Density-matrix bounds for H₂SiCHCHO as the C1–O bond stretches, (8e, 8o)

The model geometry is planar Cs, with these bond lengths in Å: C1–O 1.21; C1–C2 1.46; Si–C2 1.73; C1–H1 1.11; C2–H2 1.09; Si–H3 1.48; Si–H4 1.48. Angles: Si–C2–C1 122°, O–C1–C2 125°, H2–C2–C1 118°, H1–C1–C2 115°, H3–Si–C2 125°, H4–Si–C2 121°. Dihedrals: Si–C2–C1–O 0°, H3–Si–C2–C1 0°. From there C1–O is set to r = 1, 1.21, 1.5, 1.8, 2.1, 2.4 and 3 Å, the pieces moving rigidly. At each point H is the Coulomb Hamiltonian of 8 electrons in the 8 natural orbitals of a ¹A′ CASSCF/6-31G solution, with 15 inner orbitals (14 a′, 1 a″) kept full. This finite model is defined by its integrals in double precision, and its lower bounds say nothing about the continuum.

Orbitals at 1.21 Å (Cs labels; main atomic weights):
1 (a′): σ(C1–O, C1–H1); H1 1s 27%, O 2p 25%, C1 2s 24%
2 (a′): σ(C1–O, C1–H1); O 2p 40%, C1 2p 39%
3 (a″): π(C1–O, C1–C2); O 2p 48%, C1 2p 39%
4 (a″): π(Si–C2); C2 2p 44%, Si 3p 39%
5 (a″): π*(Si–C2); Si 3p 55%, C2 2p 29%
6 (a″): π*(C1–O, C1–C2); C1 2p 52%, O 2p 26%
7 (a′): σ*(C1–O, C1–H1); C1 2s 36%, O 2p 18%, C1 2p 16%
8 (a′): σ*(C1–O, C1–H1); C1 2p 42%, H1 1s 38%

E(r) is H's lowest singlet eigenvalue, in millihartree (mEh) from −441.655 hartree. The correlation energy will mean its depth below the restricted Hartree–Fock solution of H that is reached from Φ, the closed-shell determinant of these orbitals with most weight in that state. How do the lower bounds hold up along this path, and do MP2 or coupled cluster fall below them?

Energy bounds are rounded outwards (lower ones down, upper ones up), and MP2, CCSD and CCSD(T) energies towards E. The bounds' gaps, and the percentages that follow, come from the printed numbers.

⟨H⟩ is linear in the one- and two-electron density matrices (the moments), so its minimum under conditions that every state obeys is a lower bound, here certified in interval arithmetic. The minimizing moments are called the optimum. With annihilators a, occupations n = a†a and their total N, ⟨B†B⟩ ≥ 0 for any linear combination B of monomials aa (D), a†a† (Q) or a†a (G). For aaa (T1) or a†aa (T2), the three-electron terms cancel in ⟨B†B + BB†⟩ ≥ 0. The moments are spin-invariant, and obey the sum rules ⟨X(N − 8)⟩ = ⟨XS_z⟩ = 0 for X = 1 or a†a.

Full CI gives the trial state Ψ (¹A′), which is numerically exact, so the gaps below are the lower bounds' own slack.
r | natural occupations | weight of Φ | correlation energy | E ≤
1 Å | 1.99 1.98 1.96 1.87 0.13 0.04 0.02 0.01 | 0.91 | 102 | 22.864
1.21 Å | 1.98 1.98 1.93 1.87 0.13 0.07 0.02 0.02 | 0.89 | 125 | −126.128
1.5 Å | 1.98 1.94 1.91 1.81 0.19 0.09 0.06 0.02 | 0.83 | 160 | −90.871
1.8 Å | 1.98 1.89 1.87 1.61 0.39 0.13 0.11 0.02 | 0.71 | 188 | −16.74
2.1 Å | 1.98 1.88 1.72 1.32 0.69 0.28 0.12 0.02 | 0.51 | 191 | 32.84
2.4 Å | 1.98 1.87 1.49 1.13 0.87 0.51 0.13 0.02 | 0.36 | 196 | 56.26
3 Å | 1.98 1.86 1.18 1.02 0.98 0.82 0.14 0.02 | 0.22 | 211 | 68.857

Lower bounds, with each gap as a share of the correlation energy:
r | DQ | DQG | DQG+T1 | DQG+T1+T2
1 Å | −215 (233%) | 15.54 (7.2%) | 21.218 (1.6%) | 22.752 (0.11%)
1.21 Å | −546 (336%) | −137.21 (8.9%) | −129.02 (2.3%) | −126.457 (0.26%)
1.5 Å | −795 (440%) | −109.19 (11%) | −96.87 (3.7%) | −92.110 (0.77%)
1.8 Å | −986 (516%) | −42.1 (13%) | −26.42 (5.1%) | −19.75 (1.6%)
2.1 Å | −1075 (580%) | 7.6 (13%) | 22.59 (5.4%) | 29.58 (1.7%)
2.4 Å | −1123 (602%) | 34.3 (11%) | 48.19 (4.1%) | 53.80 (1.3%)
3 Å | −1277 (638%) | 53.10 (7.5%) | 63.96 (2.3%) | 67.780 (0.51%)
mean seconds | 0.1 | 0.2 | 0.4 | 3.7

Next is the DQG optimum, uncertified. An eigenvalue is the least value of a condition's mean square over B with coefficients of norm 1 (– if above −10⁻⁵).
r | DQG gap | largest difference from Ψ's occupations | T1 eigenvalue | T2 eigenvalue | gap closed by T1
1 Å | 7.324 | 0.0053 | −0.0060 | −0.011 | 78%
1.21 Å | 11.082 | 0.012 | −0.0092 | −0.018 | 74%
1.5 Å | 18.319 | 0.028 | −0.014 | −0.024 | 67%
1.8 Å | 25.36 | 0.020 | −0.025 | −0.033 | 62%
2.1 Å | 25.24 | 0.092 | −0.039 | −0.056 | 59%
2.4 Å | 21.96 | 0.080 | −0.057 | −0.082 | 63%
3 Å | 15.757 | 0.082 | −0.056 | −0.10 | 69%

At 1.21 Å, Ψ has the leading weights |22220000⟩ 0.886, |22202000⟩ 0.045, |22111100⟩ 0.013 (digits are occupations of that point's natural orbitals, in order). The DQG optimum violates T1, for example on orbitals 3 [π(C1–O, C1–C2)], 4 [π(Si–C2)] and 6 [π*(C1–O, C1–C2)]. Take B₁ = a₆↑a₄↓a₄↑, B₂ = a₆↑a₃↓a₃↑ and B₃ = a₆↓a₄↑a₃↑ (braces are anticommutators).
rounded mean of | Ψ | DQG
{B₁†, B₁} = n₄↑n₄↓n₆↑ + (1−n₄↑)(1−n₄↓)(1−n₆↑) = 1 − n₄↑ − n₄↓ − n₆↑ + n₄↑n₄↓ + n₄↑n₆↑ + n₄↓n₆↑ | 0.0644 | 0.0588
{B₂†, B₂} = n₃↑n₃↓n₆↑ + (1−n₃↑)(1−n₃↓)(1−n₆↑) | 0.0094 | 0.0044
{B₃†, B₃} = n₃↑n₄↑n₆↓ + (1−n₃↑)(1−n₄↑)(1−n₆↓) | 0.0060 | 0.0035
{B₁†, B₂} = [n₆↑ + (1−n₆↑)]a†₄↑a†₄↓a₃↓a₃↑ = a†₄↑a†₄↓a₃↓a₃↑ | 0.0110 | 0.0128
{B₁†, B₃} = −[n₄↑ + (1−n₄↑)]a†₄↓a†₆↑a₆↓a₃↑ = −a†₄↓a†₆↑a₆↓a₃↑ | −0.0033 | −0.0050
{B₂†, B₃} = [n₃↑ + (1−n₃↑)]a†₃↓a†₆↑a₆↓a₄↑ = a†₃↓a†₆↑a₆↓a₄↑ | 0.0033 | 0.0050
For B = B₁ − 2B₂ + 2B₃, the last column gives ⟨B†B + BB†⟩ = 0.0588 + 4×0.0044 + 4×0.0035 − 4×0.0128 − 4×0.0050 − 8×0.0050 = −0.0208, against 0.0424 in Ψ. Alone, this 3×3 block gives E ≥ −137.10, closing 1.0% of the gap.

That optimum also violates T2, for example on orbitals 3 [π(C1–O, C1–C2)], 5 [π*(Si–C2)] and 6 [π*(C1–O, C1–C2)]. Take B₁ = a†₆↓a₅↑a₃↑ and B₂ = a†₅↓a₆↑a₃↑.
rounded mean of | Ψ | DQG
{B₁†, B₁} = n₃↑n₅↑(1−n₆↓) + (1−n₃↑)(1−n₅↑)n₆↓ = n₆↓ + n₃↑n₅↑ − n₃↑n₆↓ − n₅↑n₆↓ | 0.0595 | 0.0568
{B₂†, B₂} = n₃↑(1−n₅↓)n₆↑ + (1−n₃↑)n₅↓(1−n₆↑) | 0.0086 | 0.0032
{B₁†, B₂} = −[n₃↑ + (1−n₃↑)]a†₅↑a†₅↓a₆↓a₆↑ = −a†₅↑a†₅↓a₆↓a₆↑ | −0.0126 | −0.0177
In the last column the cross term's size exceeds the Cauchy–Schwarz limit √(0.0568×0.0032) = 0.0135. For B = B₁ + 3B₂, ⟨B†B + BB†⟩ = 0.0568 + 9×0.0032 − 6×0.0177 = −0.0206, against 0.0613 in Ψ. Alone, this 2×2 block gives E ≥ −137.19, closing 0.2% of the gap.

At 1.8 Å, where the DQG gap is largest in mEh, Ψ has the leading weights |22220000⟩ 0.705, |22202000⟩ 0.131, |21211010⟩ 0.040. The DQG optimum violates T1, for example on orbitals 3 [σ(C1–O)], 4 [π(C1–O)] and 6 [σ*(C1–O)]. For B = a₆↑a₄↑a₃↑, {B†, B} = n₃↑n₄↑n₆↑ + (1−n₃↑)(1−n₄↑)(1−n₆↑) = 1 − n₃↑ − n₄↑ − n₆↑ + n₃↑n₄↑ + n₃↑n₆↑ + n₄↑n₆↑ has the mean 0.002 in Ψ, but −0.009 in that optimum. Alone, this inequality gives E ≥ −41.6, closing 2.0% of the gap.

That optimum also violates T2, for example on orbitals 3 [σ(C1–O)], 5 [π*(C1–O)] and 6 [σ*(C1–O)]. For B = a†₅↓a₆↑a₃↑, {B†, B} = n₃↑(1−n₅↓)n₆↑ + (1−n₃↑)n₅↓(1−n₆↑) = n₅↓ − n₃↑n₅↓ + n₃↑n₆↑ − n₅↓n₆↑ has the mean 0.003 in Ψ, but −0.010 in that optimum. Alone, this inequality gives E ≥ −41.7, closing 1.6% of the gap.

At 3 Å, Ψ has the leading weights |22220000⟩ 0.219, |22202000⟩ 0.205, |22111100⟩ 0.202. The DQG optimum violates T2, for example on orbitals 3 [σ(C1–O)], 4 [π(C1–O)], 5 [π*(C1–O)] and 6 [σ*(C1–O)]. Take B₁ = a†₄↓a₅↑a₃↑ and B₂ = a†₃↓a₆↑a₃↑.
rounded mean of | Ψ | DQG
{B₁†, B₁} = n₃↑(1−n₄↓)n₅↑ + (1−n₃↑)n₄↓(1−n₅↑) = n₄↓ − n₃↑n₄↓ + n₃↑n₅↑ − n₄↓n₅↑ | 0.380 | 0.465
{B₂†, B₂} = n₃↑(1−n₃↓)n₆↑ + (1−n₃↑)n₃↓(1−n₆↑) | 0.155 | 0.021
{B₁†, B₂} = −[n₃↑ + (1−n₃↑)]a†₃↓a†₅↑a₆↑a₄↓ = −a†₃↓a†₅↑a₆↑a₄↓ | −0.231 | −0.174
In the last column the cross term's size exceeds the Cauchy–Schwarz limit √(0.465×0.021) = 0.099. For B = B₁ + 2B₂, ⟨B†B + BB†⟩ = 0.465 + 4×0.021 − 4×0.174 = −0.147, against 0.076 in Ψ. Alone, this 2×2 block, the better of two tried, gives E ≥ 53.48, closing 2.4% of the gap.

MP2, CCSD (iterated from the CISD amplitudes) and CCSD(T) are floating-point values for the same H, on the restricted Hartree–Fock solution that Φ relaxes to. A value below a lower bound is marked with the first rung that shows it. A – means that the method was not run, the reference being too poor, or did not converge. Unmarked values lie above E.
r | HOMO–LUMO gap (hartree) | MP2 | CCSD | CCSD(T)
1 Å | 0.42 | 52.0 | 23.39 | 23.017
1.21 Å | 0.41 | −94.3 | −124.81 | −125.74
1.5 Å | 0.37 | −51.3 | −86.2 | −90.32
1.8 Å | 0.34 | 83.8 | 0.7 | −31.7 < DQG+T1
2.1 Å | 0.36 | 174.8 | 62.0 | −28.2 < DQG
2.4 Å | 0.34 | 212.6 | – | –
3 Å | 0.33 | 247.6 | – | –
CCSD(T) is below this H's exact energy at 1.8 Å and 2.1 Å, at 2.1 Å by at least 29.58 − (−28.2) = 57.78 mEh (30% of the correlation energy).

One point's lower bound and another's upper bound enclose E(3 Å) − E(1.21 Å), which the trial energies put at 194.985.
conditions | at least | at most | width over that
DQG | 53.10 − (−126.128) = 179.228 | 68.857 − (−137.21) = 206.067 | 14%
DQG+T1 | 63.96 − (−126.128) = 190.088 | 68.857 − (−129.02) = 197.877 | 4.0%
DQG+T1+T2 | 67.780 − (−126.128) = 193.908 | 68.857 − (−126.457) = 195.314 | 0.72%
DQG proves that 1.21 Å is the lowest of these points in this orbital space, whereas DQ cannot rule out 1 Å, 1.5 Å, 1.8 Å, 2.1 Å, 2.4 Å or 3 Å.